The first gap of the optical superlattice −0.8 cos 2x − 0.6 cos 4x

An atom on the infinite line has H = −d²/dx² + V with V = −0.8 cos 2x − 0.6 cos 4x, of period π, in recoil units. Bound the gap between bands 1 and 2.

Bounds are rounded outwards (lower ones down, upper ones up). Percentages, and bounds on the gap for this V, come from the printed numbers.

V is even, so by Floquet theory gap n lies between the levels aₙ and bₙ that grow out of cos nx and sin nx. Here they are a₁ and b₁, of antiperiod π. Adding the amplitudes gives V ≥ v = −1.4.

a₁ is the lowest level among cos x, cos 3x, cos 5x, …, where
V cos x = −0.4 cos x − 0.7 cos 3x − 0.3 cos 5x
V cos 3x = −0.7 cos x − 0.4 cos 5x − 0.3 cos 7x
V cos 5x = −0.3 cos x − 0.4 cos 3x − 0.4 cos 7x − 0.3 cos 9x
Twice the mean of f(H − E)g, for f and g up to cos 5x, is the matrix

  [0.6 − E, −0.7, −0.3]
  [−0.7, 9 − E, −0.4]
  [−0.3, −0.4, 25 − E]

At E = 0.5376 its pivots in Gaussian elimination (exact in sign) are 0.0624, 0.610 and −0.229. As one is negative, min–max gives a₁ < 0.5376. On the omitted waves H − E ≥ q² + v − E, where q ≥ 7 is the wave number. So the Schur complement is at least the matrix minus Σ uuᵀ/(q² + v − E), with u each wave's column of couplings. For the lower bound take E = 0.5375:

omitted | u | denominator
cos 7x | (0, −0.3, −0.4) | 49 − 1.4 − 0.5375 = 47.0625
cos 9x | (0, 0, −0.3) | 81 − 1.4 − 0.5375 = 79.0625

The entries that change are
(2, 2): 8.4625 − 0.09/47.0625 ≈ 8.46059
(2, 3): −0.4 − 0.12/47.0625 ≈ −0.40255
(3, 3): 24.4625 − 0.16/47.0625 − 0.09/79.0625 ≈ 24.45796

The pivots become 0.0625, 0.621 and 0.206. As none is negative, a₁ ≥ 0.5375.

b₁ is the lowest level among sin x, sin 3x, sin 5x, …, where
V sin x = 0.4 sin x − 0.1 sin 3x − 0.3 sin 5x
V sin 3x = −0.1 sin x − 0.4 sin 5x − 0.3 sin 7x
V sin 5x = −0.3 sin x − 0.4 sin 3x − 0.4 sin 7x − 0.3 sin 9x
Up to sin 5x the matrix is

  [1.4 − E, −0.1, −0.3]
  [−0.1, 9 − E, −0.4]
  [−0.3, −0.4, 25 − E]

At E = 1.3948 its pivots are 0.00520, 5.68 and −0.401. As one is negative, b₁ < 1.3948. For the lower bound take E = 1.3947:

omitted | u | denominator
sin 7x | (0, −0.3, −0.4) | 49 − 1.4 − 1.3947 = 46.2053
sin 9x | (0, 0, −0.3) | 81 − 1.4 − 1.3947 = 78.2053

The entries that change are
(2, 2): 7.6053 − 0.09/46.2053 ≈ 7.60335
(2, 3): −0.4 − 0.12/46.2053 ≈ −0.40260
(3, 3): 23.6053 − 0.16/46.2053 − 0.09/78.2053 ≈ 23.60069

The pivots become 0.00530, 5.72 and 0.189. As none is negative, b₁ ≥ 1.3947.

So 0.8571 ≤ b₁ − a₁ ≤ 0.8573. With other numbers of waves in each sector:

waves | a₁ | b₁ | uncertainty/gap | time
1 | [0.526, 0.601] | [1.3943, 1.4001] | 9.4% | 2 ms
2 | [0.5372, 0.5421] | [1.3944, 1.3987] | 1.1% | 2 ms
3 | [0.537538, 0.537559] | [1.3947319, 1.3947341] | 0.0027% | 2 ms
4 | [0.53753892, 0.53753916] | [1.39473200, 1.39473221] | 5.2×10⁻⁵% | 2 ms

The gap therefore lies in [0.85719284, 0.85719329].

A band's Wannier function is centred on x = 0 if its two edges have the same parity, and on π/2 otherwise (Kohn, Zak). Certified with up to 24 waves, and rounded outwards:

band | bottom | top | centre
1 | a₀ ≥ −0.099 | a₁ ≤ 0.538 | 0
2 | b₁ ≥ 1.394 | a₂ ≤ 3.773 | π/2
3 | b₂ ≥ 4.283 | b₃ ≤ 8.990 | 0

Changing one amplitude:

amplitude of cos 4x | a₁ − b₁
0.6 | [−0.738, −0.737]
0 | [−0.799, −0.798]
−0.3 | [−0.828, −0.827]
−0.6 | [−0.858, −0.857]
−1.2 | [−0.915, −0.914]
−1.8 | [−0.969, −0.968]